Dicke model of 5 + 1 qubits with a diamagnetic term

Qubits with Pauli matrices X, Y, Z form groups of N = 5 and 1, and Σₛ sums over group s. They couple to an untruncated mode through q = a + a† and yₛ = ΣₛXᵢ/√Nₛ. In units of a's quantum,
H = a†a + 0.125Σ₁Zᵢ + 0.5Σ₂Zᵢ + 0.1q² + 0.5qy₁ + 0.3qy₂.
Enclose the ground energy E over all spin sectors, and ⟨q²⟩.

Bounds are rounded outwards (lower ones down, upper ones up), and product states' energies are rounded up. Gaps come from the printed numbers.

With |A|² = A†A, a†a = |a − a†|²/4 + q²/4 − 1/2, so the commuting coordinates x = (q, y₁, y₂) have the potential xᵀKx/4, with K = [1.4, 1, 0.6; 1, 0, 0; 0.6, 0, 0]. The qubits' splittings are Δ = 0.25, 1. If each group were an oscillator (Holstein–Primakoff), the squared frequencies would be the eigenvalues of diag(1, 0.25, 1)(K + diag(0, 0.25, 1)), so z³ − 2.4625z² + 0.94z + 0.185 = 0 and z ≈ −0.141, 0.680, 1.92. A negative root means that ⟨X⟩ = 0 is unstable at large N, so there is no estimate. A product state with ⟨X⟩ = 0.957, 0.742, and each mode in its best Gaussian state, gives E ≤ −1.6182. Ritz's method on 372 permutation-symmetric states about ⟨X⟩ = 0 gives E ≤ −1.6466, a gain of C ≈ 0.0284.

From below, subtract |A|²/4 for one operator A on each mode and each qubit, as if the ground state were a Gaussian in x.
For a: A = (a − a†) + 1.16q + 0.88y₁ + 0.33y₂. Its commutator leaves (1.16 − 1)/2 = 0.08.
For a qubit of group 1: A = −icY + 0.93(X − y₁/√5) + (0.12q + 0.15y₁ − 0.05y₂)/√5. Its own X has the weight 0.93 + (0.15 − 0.93)/5 = 0.774, so c = 0.25/0.774 ≈ 0.32300 makes the commutator supply 0.125Z. In the sum over the group, Σ(X − y/√N)² = N − y² and its cross terms cancel, so the group costs 5(c² + 0.93²)/4 ≤ 1.2116.
For the single qubit: A = −icY + 0.19q − 0.23y₁ + 1.2y₂, with c = 1/1.2. Adding 1.25²(y₂² − 1)/4 = 0 makes its cost (c² + 1.25²)/4 ≤ 0.5643.
Let W's rows be the linear forms in x that end each A. What is left of K is
K + diag(0, 0.93², 1.25²) − WᵀW = [0.0039, 0.0049, −0.0048; 0.0049, 0.0151, −0.0069; −0.0048, −0.0069, 0.0111].
That is positive semidefinite, with the nonzero pivots 0.0039, 0.0089, 0.0051, so E ≥ 0.08 − 1.2116 − 0.5643 = −1.6959.

With more digits, and with parts of W left out:
restriction | lower bound | gap/C | time
no x in the mode's A (adiabatic) | −2.210 | 20 | 10 ms
W diagonal | −2.506 | 30 | 10 ms
no q in the qubits' A | −1.700 | 1.9 | 10 ms
no y in the mode's A | −2.141 | 17 | 10 ms
no restriction | −1.6832 | 1.3 | 10 ms

Re-optimized squares give H + 0.05q² ≥ −1.5033 and H − 0.05q² ≥ −1.924. Subtracting E ≤ −1.6466 and dividing shows 2.866 ≤ ⟨q²⟩ ≤ 5.548 in the ground state, where a's vacuum has 1.

With one thing changed, and C taken afresh in each row:
change | product state's ⟨X⟩ | its energy | oscillator estimate | E | gap/C
mode–qubit couplings × 0.25 | 0, 0 | −1.0333920 | −1.0454565 | [−1.0453351, −1.0453251] | 8.4e-4
× 0.5 | 0, 0 | −1.03339 | −1.09688 | [−1.09068, −1.09004] | 0.011
× 0.75 | 0.84, 0.461 | −1.157 | unstable | [−1.249, −1.229] | 0.28
× 1.5 | 0.992, 0.937 | −3.2679 | unstable | [−3.3041, −3.2765] | 3.2
× 2 | 0.998, 0.979 | −5.7260 | unstable | [−5.7486, −5.7294] | 5.6
each N × 4 | 0.957, 0.742 | −6.747 | unstable | [−6.805, −6.771] | 1.4
each N × 20 | 0.957, 0.742 | −34.105 | unstable | [−34.161, −34.128] | 1.4